Ising model on the simple cubic lattice, with J₁, J₂, J₃, J₄ and J₆

The infinite simple cubic lattice consists of the integer points (x, y, z), with metric R² = x² + y² + z². Each site has a spin σ = ±1, and H = Σ J σᵢσⱼ, counting each pair once, with couplings labelled by symmetry class.

class | R² | example | pairs per site
1 | 1 | (0,0,0) to (1,0,0) | 3
2 | 2 | (0,0,0) to (1,1,0) | 6
3 | 3 | (0,0,0) to (1,1,1) | 4
4 | 4 | (0,0,0) to (2,0,0) | 3
6 | 6 | (0,0,0) to (2,1,1) | 12

Bound the ground-state energy per site, E₀, for (J₁, J₂, J₃, J₄, J₆) = (3, 1, 2, −2, 1), (20, 2, −6, 15, −2), (3, 1, 1, 1, 1) and (4, 1, 3, 2, 1).

With spatial averages C = ⟨σᵢσⱼ⟩, the energy per site is E = 3J₁C₁ + 6J₂C₂ + 4J₃C₃ + 3J₄C₄ + 12J₆C₆. An inequality that holds in every state of a small cluster can be averaged over all the cluster's symmetry images. That makes it a linear constraint on these moments in any configuration, periodic or not. Below, a, b, c, … are the values on a cluster's sites, in order, and brackets give the classes of their pairs. Each step adds a constraint that the last optimum violates, and minimizes E again. The steps were picked from a wider search, with the final certificate known.

For (3, 1, 2, −2, 1), E = 9C₁ + 6C₂ + 8C₃ − 6C₄ + 12C₆. Term by term, E ≥ −41 at the moments (C₁, C₂, C₃, C₄, C₆) = (−1, −1, −1, 1, −1).
On the triangle a (0,0,0), b (1,0,0), c (2,1,1) [ab in class 1; bc in 3; ac in 6], ⟨(a+b+c)²⟩ = 3 + 2C₁ + 2C₃ + 2C₆ ≥ 1, as the sum is odd, so L₁ = 1 + C₁ + C₃ + C₆ ≥ 0. It was −2 at the last optimum; now linear programming gives E ≥ −25 at (−1, −1, 1, 1, −1).
On the equilateral triangle a (1,0,0), b (0,1,0), c (0,0,1) [all pairs in class 2], (a+b+c)² ≥ 1 gives L₂ = 1 + 3C₂ ≥ 0. It was −2; now E ≥ −21 at (−1, −1/3, 1, 1, −1).
On (0,0,0), (2,0,0), (0,1,1) [ac in 2; ab in 4; bc in 6], (b+c−a)² ≥ 1 gives L₃ = 1 − C₂ − C₄ + C₆ ≥ 0. It was −2/3; now E ≥ −55/3 at (−1, −1/3, 1/3, 1, −1/3).
On (0,0,0), (1,0,0), (0,1,0) [ab, ac in 1; bc in 2], (a+b+c)² ≥ 1 gives L₄ = 1 + 2C₁ + C₂ ≥ 0. It was −4/3; now E ≥ −53/3 at (−1/3, −1/3, −1/3, 1, −1/3).
On a (0,0,0), b (0,1,0), c (1,1,0), d (0,0,1), e (1,0,1) [ab, ad, bc, de in 1; ac, ae, bd, ce in 2; be, cd in 3], ⟨(a+b+c+d+e)²⟩ = 5 + 8C₁ + 8C₂ + 4C₃ ≥ 1, so L₅ = 1 + 2C₁ + 2C₂ + C₃ ≥ 0. It was −2/3; now E ≥ −17 at (1/3, −1/3, −1, 1, −1/3).
The certificate is E + 17 = 7L₁ + 3L₂ + 5L₃ + L₅ + (1 − C₄), in which no term is negative. From above, a search of periodic cells suggests σ = −1 only where z ≡ 0 mod 2 (2-site cell). Per cell 2 of 6, 8 of 12, 8 of 8, 0 of 6 and 16 of 24 pairs are antiparallel, which matches the optimum, so E₀ = −17.
Relative to the ordering energy (a uniformly random configuration’s energy minus this one’s), 17, the gap went 141%, 47%, 24%, 7.8%, 3.9%, 0, and dropping one constraint reopens it to 24% (L₁), 35% (L₂), 20% (L₃) or 3.9% (L₅). For general couplings the multipliers are 8J₃ − 3J₁ on L₁, 2J₂ + 4J₆ − J₁ on L₂, 3J₁ − 8J₃ + 12J₆ on L₃, 3J₁ − 4J₃ on L₅ and 8J₃ − 3J₁ − 3J₄ − 12J₆ on (1 − C₄). Varying J₆ alone, the proof holds for 7/12 ≤ J₆ ≤ 13/12.

For (20, 2, −6, 15, −2), E = 60C₁ + 12C₂ − 24C₃ + 45C₄ − 24C₆. With L₁ to L₅, E ≥ −141 at (−1, 1, 1, −1, 1).
On (0,0,0), (1,0,0), (2,0,0) [ab, bc in 1; ac in 4], (a+b+c)² ≥ 1 gives L₆ = 1 + 2C₁ + C₄ ≥ 0. It was −2; now E ≥ −97 at (0, −1/3, 1, −1, 1).
On (0,0,0), (2,0,0), (1,1,1) [ac, bc in 3; ab in 4], (a+b−c)² ≥ 1 gives L₇ = 1 − 2C₃ + C₄ ≥ 0. It was −2; now E ≥ −73 at (0, −1/3, 0, −1, 1).
On (0,0,0), (2,0,0), (1,2,1) [ab in 4; ac, bc in 6], (a+b−c)² ≥ 1 gives L₈ = 1 + C₄ − 2C₆ ≥ 0. It was −2; now E ≥ −55 at (−1/3, −1/3, 1/3, −1/3, 1/3).
On the centred square a (0,−1,0), b (−1,0,0), c (0,0,0), d (1,0,0), e (0,1,0) [ac, bc, cd, ce in 1; ab, ad, be, de in 2; ae, bd in 4], ⟨(a+b+c+d+e)²⟩ = 5 + 8C₁ + 8C₂ + 4C₄ ≥ 1, so L₉ = 1 + 2C₁ + 2C₂ + C₄ ≥ 0. It was −2/3; now E ≥ −54 at (−1/2, 0, 1/2, 0, 1/2).
On the sites of L₁, (a+b−c)² ≥ 1 gives L₁₀ = 1 + C₁ − C₃ − C₆ ≥ 0. It was −1/2; now E ≥ −51 at (−1/3, 0, 1/3, −1/3, 1/3).
On a (0,0,0), b (1,0,0), c (2,0,0), d (0,−1,1), e (0,1,1) [ab, bc in 1; ad, ae in 2; bd, be in 3; ac, de in 4; cd, ce in 6], ⟨(a+b+c−d−e)²⟩ = 5 + 4C₁ − 4C₂ − 4C₃ + 4C₄ − 4C₆ ≥ 1, so L₁₁ = 1 + C₁ − C₂ − C₃ + C₄ − C₆ ≥ 0. It was −1/3; now E ≥ −45 at (0, 0, 0, −1, 0).
The certificate is E + 45 = 18L₉ + 24L₁₁ + 3(1 + C₄). Take σ = −1 only where x + y − z ≡ 0, 1 mod 4 (4-site cell). Per cell 6 of 12, 12 of 24, 8 of 16, 12 of 12 and 24 of 48 pairs are antiparallel, which matches the optimum, so E₀ = −45.
Relative to the ordering energy, 45, the gap went 213%, 116%, 62%, 22%, 20%, 13%, 0, and dropping one constraint reopens it to 22% (L₉) or 13% (L₁₁). The simpler choice of σ = +1 only where y − z ≡ 0 mod 3 (3-site cell) has moments (1/9, −1/9, 1/3, 1/9, 1/3), so the certificate's nonzero terms are L₉ = 10/9, L₁₁ = 2/3 and 1 + C₄ = 10/9, and it lies 18·(10/9) + 24·(2/3) + 3·(10/9) = 118/3 above the lower bound.

For (3, 1, 1, 1, 1), E = 9C₁ + 6C₂ + 4C₃ + 3C₄ + 12C₆. With L₁ to L₁₁, E ≥ −46/3 at (1/3, −1/3, −1/3, −1, −1).
On (1,2,0), (0,0,1), (2,1,2) [all pairs in class 6], (a+b+c)² ≥ 1 gives L₁₂ = 1 + 3C₆ ≥ 0. It was −2; now E ≥ −10 at (1/3, −1/3, −1, −1, −1/3).
On the sites of L₇, (a+b+c)² ≥ 1 gives L₁₃ = 1 + 2C₃ + C₄ ≥ 0. It was −2; now E ≥ −28/3 at (−1/3, 0, −1/3, −1/3, −1/3).
On a (−1,−1,−1), b (0,0,0), c (1,0,0), d (0,1,0), e (0,0,1) [bc, bd, be in 1; cd, ce, de in 2; ab in 3; ac, ad, ae in 6], ⟨(a+b+c+d+e)²⟩ = 5 + 6C₁ + 6C₂ + 2C₃ + 6C₆ ≥ 1, so L₁₄ = 2 + 3C₁ + 3C₂ + C₃ + 3C₆ ≥ 0. It was −1/3; now E ≥ −35/4 at (−1/4, 0, −1/4, −1/2, −1/3).
On a (0,0,−1), b (1,1,0), c (2,1,0), d (1,2,0), e (0,0,1), add these lines, whose means follow the arrows:
  bc + bd → 2C₁
  cd → C₂
  ab + be → 2C₃
  ae → C₄
  ac + ad + ce + de → 4C₆
Over 2⁵ states the least sum is −2, so L₁₅ = 2 + 2C₁ + C₂ + 2C₃ + C₄ + 4C₆ ≥ 0. It was −5/6; now E ≥ −15/2 at (−7/18, 0, 1/6, −2/9, −1/3).
On a (1,0,0), b (0,1,0), c (1,1,0), d (2,1,0), e (1,2,0), f (0,0,1), g (1,0,1), k (2,0,1), l (0,1,1), m (2,1,1), o (0,2,1), p (1,2,1), r (2,2,1), s (1,0,2), t (0,1,2), u (1,1,2), v (2,1,2), w (1,2,2), add:
  6(ac + ag + bc + bl + cd + ce + dm + ep + fg + fl + gk + gs + km + lo + lt + mr + mv + op + pr + pw + su + tu + uv + uw) → 144C₁
  4(ab + ad + af + ak + be + bf + bo + de + dk + dr + eo + er + fs + ft + ks + kv + ot + ow + rv + rw + st + sv + tw + vw) → 96C₂
  2(al + am + bg + bp + cf + ck + co + cr + dg + dp + el + em + fu + gt + gv + ku + ls + lw + ms + mw + ou + pt + pv + ru) → 48C₃
  6(ae + as + bd + bt + dv + ew + fk + fo + kr + or + sw + tv) − 4(cu + gp + lm) → 60C₄
  7(ao + ar + at + av + bk + br + bs + bw + df + do + ds + dw + ef + ek + et + ev + fv + fw + kt + kw + os + ov + rs + rt) → 168C₆
Over 2¹⁸ states the least sum is −100, so L₁₆ = 25 + 36C₁ + 24C₂ + 12C₃ + 15C₄ + 42C₆ ≥ 0. It was −13/3; now E ≥ −7 at (−2/3, 1/3, 0, 1/3, −1/3).
The certificate is E + 7 = (1/2)L₁ + (1/3)L₁₂ + (1/2)L₁₄ + (1/2)L₁₅ + (1/6)L₁₆. Take σ = −1 only where 2x + 2y + z ≡ 0, 1 mod 4 (4-site cell). Per cell 10 of 12, 8 of 24, 8 of 16, 4 of 12 and 32 of 48 pairs are antiparallel, which matches the optimum, so E₀ = −7.
Relative to the ordering energy, 7, the gap went 119%, 43%, 33%, 25%, 7.1%, 0, and dropping one constraint reopens it to 2.0% (L₁₂), 3.0% (L₁₄), 4.5% (L₁₅) or 7.1% (L₁₆). Dropping just L₁ costs nothing. For general couplings the multipliers are (21J₁ − 40J₂ − 4J₃ − 16J₄)/6 on L₁, (3J₁ − 16J₂ − 16J₃ − 10J₄ + 36J₆)/9 on L₁₂, (16J₂ + 4J₃ − 3J₁ − 8J₄)/6 on L₁₄, (20J₂ + 20J₃ + 8J₄ − 15J₁)/6 on L₁₅ and (3J₁ − 4J₂ − 4J₃ + 2J₄)/18 on L₁₆. Varying J₃ alone, the proof holds for 17/20 ≤ J₃ ≤ 19/16.

For (4, 1, 3, 2, 1), E = 12C₁ + 6C₂ + 12C₃ + 6C₄ + 12C₆. With L₁ to L₁₆, E ≥ −56/5 at (−7/15, 1/5, −7/15, −1/15, −1/15).
On a (1,0,−1), b (0,0,0), c (2,0,0), d (0,1,0), e (2,1,0), f (0,2,0), g (2,2,0), k (1,0,1), l (1,1,1), m (1,2,1), o (1,1,2), add:
  2(df + eg + kl + lm + lo) + bd + ce → 12C₁
  2(dl + el) + fm + gm − (ab + ac + ko + mo) → 2C₂
  4(dk + ek) + 3(dm + em) + 2(bl + cl + fl + gl) + ad + ae → 24C₃
  3(de + km) + 2ak + bc + bf + cg + fg → 12C₄
  2(fk + gk) + af + ag + bm + bo + cm + co + fo + go → 12C₆
  dg + ef − (do + eo) → 0, in a further class 5, with R² = 5
Over 2¹¹ states the least sum is −14, so L₁₇ = 7 + 6C₁ + C₂ + 12C₃ + 6C₄ + 6C₆ ≥ 0. It was −2; now E ≥ −133/13 at (−71/156, 1/13, −19/78, −7/78, −23/156).
On a (0,0,0), b (1,0,0), c (0,1,0), d (1,1,0), e (2,1,0), f (1,2,0), g (0,0,1), k (1,0,1), l (2,0,1), m (0,1,1), o (1,1,1), p (0,2,1), r (1,0,2), s (0,1,2), add:
  2(bd + bk + cd + cm + gk + gm) + de + df + kl + kr + mp + ms → 18C₁
  2(bc + bg + cg + dk + dm + km) + be + bl + cf + cp + gr + gs − (eo + fo + lo + op + or + os) → 12C₂
  2(ao + bm + ck + dg) + dl + dp + ek + fm + ks + mr → 14C₃
  bf + br + ce + cs + gl + gp → 6C₄
  2(ep + er + fl + fs + ls + pr) + bp + bs + cl + cr + eg + fg → 18C₆
  dr + ds + em + fk + kp + lm − (ae + af + al + ap + ar + as) → 0, in class 5
Over 2¹⁴ states the least sum is −12, so L₁₈ = 6 + 9C₁ + 6C₂ + 7C₃ + 3C₄ + 9C₆ ≥ 0. It was −73/78; now E ≥ −66/7 at (−29/56, 11/28, −15/56, 1/28, −3/14).
On a cluster of 14 sites, optimized weights (not listed), checked on all 2¹⁴ states, give L₁₉ = 23 + 31C₁ + 14C₂ + 26C₃ + 16C₄ + 32C₆ ≥ 0. It was −45/56; now E ≥ −28/3 at (−5/9, 1/3, −1/3, 1/9, −1/9).
The certificate is E + 28/3 = (22/135)L₁ + (8/135)L₆ + (46/135)L₁₇ + (2/3)L₁₈ + (16/135)L₁₉. Take σ = −1 only where 2x + 3y − 2z ≡ 0, 1, 2 mod 6 (6-site cell). Per cell 14 of 18, 12 of 36, 16 of 24, 8 of 18 and 40 of 72 pairs are antiparallel, which matches the optimum, so E₀ = −28/3.
Relative to the ordering energy, 28/3, the gap went 20%, 9.6%, 1.0%, 0, and dropping one constraint reopens it to 0.36% (L₁), 0.15% (L₆), 5.3% (L₁₇), 4.6% (L₁₈) or 1.0% (L₁₉). As C₂ = 1/3 − (23/27)L₁ − (1/27)L₆ + (1/27)L₁₇ + (1/3)L₁₈ − (2/27)L₁₉, any configuration within ε of E₀ has 1/3 − (115/22)ε ≤ C₂ ≤ 1/3 + (1/2)ε.

The searches whose results were kept took 5 s.